Magnetization steps of spins 1/2 on a ring of 3 linked tetrahedra

All 12 sites have spin s = 1/2. H = Σ J Sᵢ·Sⱼ over 21 bonds:
J = 4 on 1–4, 5–8, 9–12
J = 1 on the path 1–2–…–12, 1–3, 1–12, 2–4, 5–7, 6–8, 9–11, 10–12
Bound the lowest energy E(S) of each total spin. With M the total Sᶻ, which M are provably the ground state's in H − hM?

Bounds on E(S) are rounded outwards (lower ones down, upper ones up). Gaps, steps and percentages come from the printed numbers.

The polarized state has E(6) = 18×0.25 + 3×1 = 7.5. A magnon Σ uᵢS⁻ᵢ lowers this by ε if εuᵢ = Σⱼ J sⱼ(uᵢ − uⱼ). Here Σⱼ J sⱼ is 3.5 on {1,4,5,8,9,12} and 1.5 on {2,3,6,7,10,11}, which leads to ε(ε − 2)⁴(ε − 6)(ε³ − 8ε² + 15ε − 15/4)² = 0. The largest ε is 6. Magnons are bosons whose hard cores and SᶻSᶻ repulsion (J > 0) only raise the energy, so E(6 − k) ≥ 7.5 − 6k, and ε is the saturation field. A mode with this ε has u = 1 on {1,5,9} and −1 on {4,8,12}, and 0 elsewhere.

For S = 3, split H − M into solvable pieces, whose minima add up to a lower bound. S(A) sums the spins on the sites A, and a ⊗ b → c gives the sizes of two spins and of their sum. M′ is a piece's own M:
  2 S₁·S₄ is least at 1/2 ⊗ 1/2 → 0: 2×(−0.75) = −1.5; likewise S₅·S₈ and S₉·S₁₂
  0.5 S₁·S(4,12) is least at 1/2 ⊗ 1 → 1/2: 0.5×(−1) = −0.5; likewise S₄·S(1,5), S₅·S(4,8), S₈·S(5,9), S₉·S(8,12) and S₁₂·S(1,9)
  0.5 S(1,2,3,4)² − M′ is least at spin 0: 0.5×0 − 1×0 = 0; likewise S(5,6,7,8)² and S(9,10,11,12)²
Bonds in several pieces get their full J: 2 + 1 + 2×0.5 = 4 on 1–4; 2×0.5 = 1 on 1–12 (and bonds equivalent by symmetry). The pieces' fields total 1 on every site. Subtract the squares' s(s+1) terms, 4.5. The sum is −3×1.5 − 6×0.5 − 4.5 = −12, so at M = S, E(S) ≥ −12 + S.

A moment bound minimizes ⟨H⟩ requiring only ⟨O†O⟩ ≥ 0 for spin polynomials O of a given degree (at degree 3, scalars and vectors on connected sites), and that S² acts as S(S+1) in the moments used. From degree 2 it also uses two facts about a sector's lowest state: ⟨[H, Sᵢ·Sⱼ×Sₖ]⟩ = 0, and ⟨[O, [H, O]]⟩ ≥ 0 for O = Σ c Sᵢ·Sⱼ. At S = 3 the sizes are 9 (<0.1 s), 115 (0.1 s) and 284 (0.2 s) moments. Certified bounds on E(S), with the pieces retuned for each S:
S | multiplets | magnons ≥ | pieces ≥ | degree 1 ≥ | degree 2 ≥ | degree 3 ≥ | trial ≤
5 | 11 | 1.500 | 1.500 | −8.448 | 1.499 | 1.499 | 1.500
4 | 54 | −4.500 | −4.500 | −10.167 | −3.922 | −3.896 | −3.895
3 | 154 | −10.500 | −9.000 | −11.501 | −8.334 | −8.334 | −8.333
2 | 275 | −16.500 | −10.000 | −12.501 | −9.375 | −9.356 | −9.333
1 | 297 | −22.500 | −11.000 | −13.167 | −10.334 | −10.333 | −10.332
0 | 132 | −28.500 | −12.000 | −13.501 | −11.331 | −11.331 | −11.330

Relative to the spectrum's width, about 7.5 + 11.33 = 18.83, the worst gaps to the trial energies are 91% for magnons (at S = 0), 3.6% for pieces (at S = 0), 53% for degree 1 (at S = 5), 0.22% for degree 2 (at S = 2) and 0.12% for degree 3 (at S = 2).

M = S is lowest wherever its trial energy − hS is below the lower bound − hS′ of every other spin S′. That proves these steps below saturation:
  M = 0 between h = 0 and (−9.356 + 11.33)/2 = 0.987
  M = 3 between h = −8.333 + 9.356 = 1.023 and −3.896 + 8.333 = 4.437
  M = 4 between h = −3.895 + 8.334 = 4.439 and 1.5 + 3.895 = 5.395
  M = 5 between h = 1.5 + 3.896 = 5.396 and 7.5 − 1.5 = 6
The widest of these, at 1/2 of the full M, spans 57% of the saturation field. The table leaves M = 1 and 2 undecided.